Frustrating spins 5/2 and 7/2 on a triangle with a dangling site on each vertex

Sites 1, 2, 3, 4, 6 have spin s = 5/2; site 5 has spin s = 7/2. H = Σ J Sᵢ·Sⱼ over 6 bonds:
J = 4 on 2–5
J = 1 on 1–2, 1–4, 2–3, 3–6
J = x on 1–3
As x rises from 0, bound the first point x* at which the ground state's total spin changes.

Bounds are rounded outwards (lower ones down, upper ones up), and the intercepts and slopes of the states' lines are rounded up.

Write H = A + xB. For x ≤ 0, Lieb–Mattis applies to the sublattices {1,3,5} and {2,4,6}, of spins 2×5/2 + 7/2 = 17/2 and 3×5/2 = 15/2, so S = 1. Let E be the lowest energy with S = 1, and F that of the other 16 sectors. Certified diagonalization (0.9 s) gives, at x = 0:
S | multiplets | energy ≥ | slope ⟨B⟩ ≤
0 | 120 | −66.963 | −0.374
1 | 346 | −70.692 | 5.188
2 | 530 | −69.895 | 5.290
3 | 654 | −68.698 | 5.380
4 | 710 | −67.081 | 5.495
The 12 sectors left out have energy ≥ −65.034.

Split B into solvable pieces:
  S₁·S₃ ≥ −(5/2)×(5/2 + 1) = −8.75
So B ≥ −8.75. By Weyl, F ≥ −69.895 − 8.75x while E's state at x = 0 gives E ≤ −70.691 + 5.188x, so x* ≥ 0.796/13.938 ≥ 0.0571.

E and F are concave, so they lie above their chords and below their states' lines ⟨A⟩ + x⟨B⟩. The spin holds while one of E's lines is under F's chords, and has changed once one of F's lines is under E's chords.
x = 2: E ≥ −75.86 with line −61.787 − 7.036x, and F ≥ −75.635 (S = 0) with line −61.66 − 6.986x.
  −70.691 + 5.188x minus F's chord is −0.796 at 0 and 15.32 at 2, so x* ≥ 2×0.796/16.116 ≥ 0.098.
x = 1: E ≥ −69.609 with line −64.872 − 4.736x, and F ≥ −69.404 (S = 0) with line −64.446 − 4.956x.
  −70.691 + 5.188x minus F's chord is −0.796 at 0 and 3.901 at 1, so x* ≥ 1×0.796/4.697 ≥ 0.16.
x = 0.5: E ≥ −68.647 with line −69.63 + 1.967x, and F ≥ −67.68 (S = 2) with line −69.115 + 2.873x.
  [0, 0.5] is safe: at worst, where two of E's lines meet at 1.061/3.221, −68.982 < −68.436.
  −69.63 + 1.967x minus F's chord is −0.9665 at 0.5 and 1.741 at 1, so x* ≥ 0.5 + 0.5×0.9665/2.7075 ≥ 0.67.
x = 0.8: E ≥ −68.819 with line −66.453 − 2.955x, and F ≥ −68.505 (S = 0) with line −65.31 − 3.991x.
  [0.5, 0.8] is safe: at worst, where two of E's lines meet at 3.177/4.922, −68.360 < −68.081.
  [0.8, 1] is safe: at worst, where two of E's lines meet at 1.581/1.781, −69.076 < −68.900.
  −64.872 − 4.736x minus F's chord is −0.204 at 1 and 1.291 at 2, so x* ≥ 1 + 1×0.204/1.495 ≥ 1.13.
x = 1.5: E ≥ −72.4792 with line −62.8651 − 6.4093x, and F ≥ −72.2812 (S = 0) with line −62.7474 − 6.3557x.
  [1, 1.5] is safe: at worst, where two of E's lines meet at 2.0069/1.6733, −70.5521 < −70.5513.
  [1.5, 2] is safe: at worst, where two of E's lines meet at 1.0781/0.6267, −73.890 < −73.759.

So S = 1 for every x up to 2, and x* is larger, if it exists. Classical spins start to cant near 0.500. Further diagonalization finds a ground state with S = 1 at x = 3, 5 and 10.